Cutting a C₂₄H₁₆ dianion with five hexagons into fragments: lower bounds in the Hubbard model

The neutral parent is C₂₄H₁₆, with the SMILES C=C1C=CC2=C3C(=CC=C2)C=C2C=CC(C4=CC=CC=C4)=CC2=C13. Its 24 carbons, numbered in that order, have one π orbital each, and the 28 bonds are 1–2–…–10, 11–12–…–21, 22–23–24, 2–24, 5–10, 6–24, 7–11, 12–23, 15–22 and 16–21. The Hamiltonian is H = −t Σ hᵢⱼ + U Σ nᵢ↑nᵢ↓, where hᵢⱼ = Σσ (c†ᵢσ cⱼσ + h.c.) hops along a bond. Here t = 1 and U = 4, so energies are in units of t.

We bound E₀, the lowest energy of this finite lattice model with 26 π electrons, using interacting pieces of at most six atoms.

Bounds are rounded outwards (lower ones down, upper ones up). Gaps and percentages come from the printed numbers.

From above, the best determinant found, which breaks spin symmetry with |n↑ − n↓| up to 0.77, gives −6.572 and a matrix-product state of bond dimension 300 gives E₀ ≤ −10.068, with a hopping energy of −27.1. For a lower bound, put xᵢ = nᵢ − 1 and qᵢ = xᵢ²/2. Since Σxᵢ = 2, the on-site terms equal 4Σqᵢ + 4, and any multiple μ(Σxᵢ − 2) can be subtracted. If H is cut into pieces, E₀ is at least the sum of their lowest eigenvalues, each taken over all electron numbers N and spins S (Anderson's bound).

Start with the bonds. Each term is shared equally among those of the 28 pieces that contain it. Here μ = 2.4, which leaves a constant of 8.8. Like pieces share a row.

piece | how many | N, S | energy ≥
−h₁₂ + 4q₁ + (4/3)q₂ − 2.4x₁ − 0.8x₂ | 1 | 3, 1/2 | −1.276
−h₂₃ + (4/3)q₂ + 2q₃ − 0.8x₂ − 1.2x₃ | 12 | 2, 0 | −1.350
−h₂,₂₄ + (4/3)(q₂ + q₂₄) − 0.8(x₂ + x₂₄) | 7 | 2, 0 | −1.442
−h₃₄ + 2(q₃ + q₄) − 1.2(x₃ + x₄) | 8 | 2, 0 | −1.237

So E₀ ≥ 8.8 − 1.276 − 12×1.350 − 7×1.442 − 8×1.237 = −28.666. The pieces' ground states disagree: ⟨q₂⟩ is 0.158 in {2, 3} but 0.217 in {1, 2} (the symmetry-averaged trial state has 0.153). Moving a little of a term to the piece where it contributes the higher energy raises the sum.

The next table tunes the shares, then adds a free-electron piece that spans the whole graph (its minimum is −Σ|one-electron levels|), and then lets overlapping pieces trade terms Sᵢ·Sⱼ, xᵢxⱼ and longer hops that cancel in the sum. Each entry has its own tuned μ. A piece that lies inside a larger one is dropped. A linking piece is a bond that those rings miss, with its neighbours if that makes at most six.

pieces | how many | atoms in each | equal | tuned | free piece | trades | gap/hopping energy | seconds
bonds | 28 | 2 | −28.58 | −28.33 | −20.13 | −20.13 | 37% | 3.9
stars (an atom and its neighbours) | 23 | 3–4 | −15.76 | −14.00 | −14.00 | −13.77 | 14% | 8.2
connected triples | 41 | 3 | −18.36 | −17.22 | −16.24 | −15.48 | 20% | 19
hexagons with linking pieces | 7 | 4–6 | −13.70 | −12.99 | −12.90 | −12.63 | 9.5% | 27
connected sets of four | 69 | 4 | −17.76 | −13.47 | −13.47 | −13.07 | 11% | 190
bonds with all their neighbours | 27 | 4–6 | −15.34 | −12.85 | −12.85 | −12.31 | 8.3% | 120

For the bonds with all their neighbours, the three steps remove 47%, 0% and 10% of the equal shares' gap.

Here is a whole certificate on the hexagons with linking pieces, with the shares from the column “tuned” rounded. Here μ = 1.2, which leaves a constant of 6.4. A piece's slack is its mean in the trial state less its bound.

piece | copies | N, S | energy ≥ | slack
−h₁₂ − 0.6h₂₃ − 0.7h₂,₂₄ + 4q₁ + 3.2q₂ + 0.6q₃ + 0.5q₂₄ − 1.2x₁ − 0.8x₂ − 0.2x₃ − 0.1x₂₄ | 1 | 4, 1 | −1.563 | 0.198
−0.4(h₂₃ + h₅₆) − 0.3(h₂,₂₄ + h₆,₂₄) − (h₃₄ + h₄₅) + 0.8q₂ + 3.4q₃ + 4q₄ + 1.9q₅ + 0.9q₆ + 0.7q₂₄ − 0.4x₂ − x₃ − 1.2x₄ − 0.5x₅ − 0.3(x₆ + x₂₄) | 1 | 7, 1/2 | −2.423 | 0.420
−0.6(h₅₆ + h₆₇) − (h₅,₁₀ + h₇₈ + h₈₉ + h₉,₁₀) + 2.1(q₅ + q₇) + 1.6q₆ + 4(q₈ + q₉ + q₁₀) − 0.7(x₅ + x₇) − 0.5x₆ − 1.2(x₈ + x₉ + x₁₀) | 1 | 6, 0 | −3.612 | 0.481
−0.4(h₆₇ + h₁₂,₂₃) − 0.7h₆,₂₄ − (h₇,₁₁ + h₁₁,₁₂ + h₂₃,₂₄) + 1.5q₆ + 1.9(q₇ + q₁₂) + 4q₁₁ + 2q₂₃ + 2.8q₂₄ − 0.4x₆ − 0.5x₇ − 1.2x₁₁ − 0.6(x₁₂ + x₂₃) − 0.8x₂₄ | 1 | 7, 1/2 | −3.425 | 0.953
−(h₁₂,₁₃ + h₁₃,₁₄ + h₂₂,₂₃) − 0.6(h₁₂,₂₃ + h₁₄,₁₅ + h₁₅,₂₂) + 2.1q₁₂ + 4q₁₃ + 3.5q₁₄ + 1.3q₁₅ + 3.7q₂₂ + 2q₂₃ − 0.6(x₁₂ + x₂₃) − 1.2x₁₃ − x₁₄ − 0.5x₁₅ − 1.1x₂₂ | 1 | 6, 0 | −3.390 | 0.512
−0.4(h₁₄,₁₅ + h₁₅,₂₂ + h₁₆,₁₇ + h₁₆,₂₁) − h₁₅,₁₆ + 0.5q₁₄ + 2.7q₁₅ + 2.6q₁₆ + 0.4(q₁₇ + q₂₁) + 0.3q₂₂ − 0.2x₁₄ − 0.7(x₁₅ + x₁₆) − 0.1(x₁₇ + x₂₁ + x₂₂) | 1 | 8, 0 | −1.825 | 0.372
−0.6(h₁₆,₁₇ + h₁₆,₂₁) − (h₁₇,₁₈ + h₁₈,₁₉ + h₁₉,₂₀ + h₂₀,₂₁) + 1.4q₁₆ + 3.6(q₁₇ + q₂₁) + 4(q₁₈ + q₁₉ + q₂₀) − 0.5x₁₆ − 1.1(x₁₇ + x₂₁) − 1.2(x₁₈ + x₁₉ + x₂₀) | 1 | 6, 0 | −3.257 | 0.091

So E₀ ≥ 6.4 − 1.563 − 2.423 − 3.612 − 3.425 − 3.390 − 1.825 − 3.257 = −13.095. The slacks add up to 3.027, which is this certificate's gap, and 31% of that lies in the piece on {6, 7, 11, 12, 23, 24}. The best entry in the table of all the cuts gives −12.31 ≤ E₀ ≤ −10.068.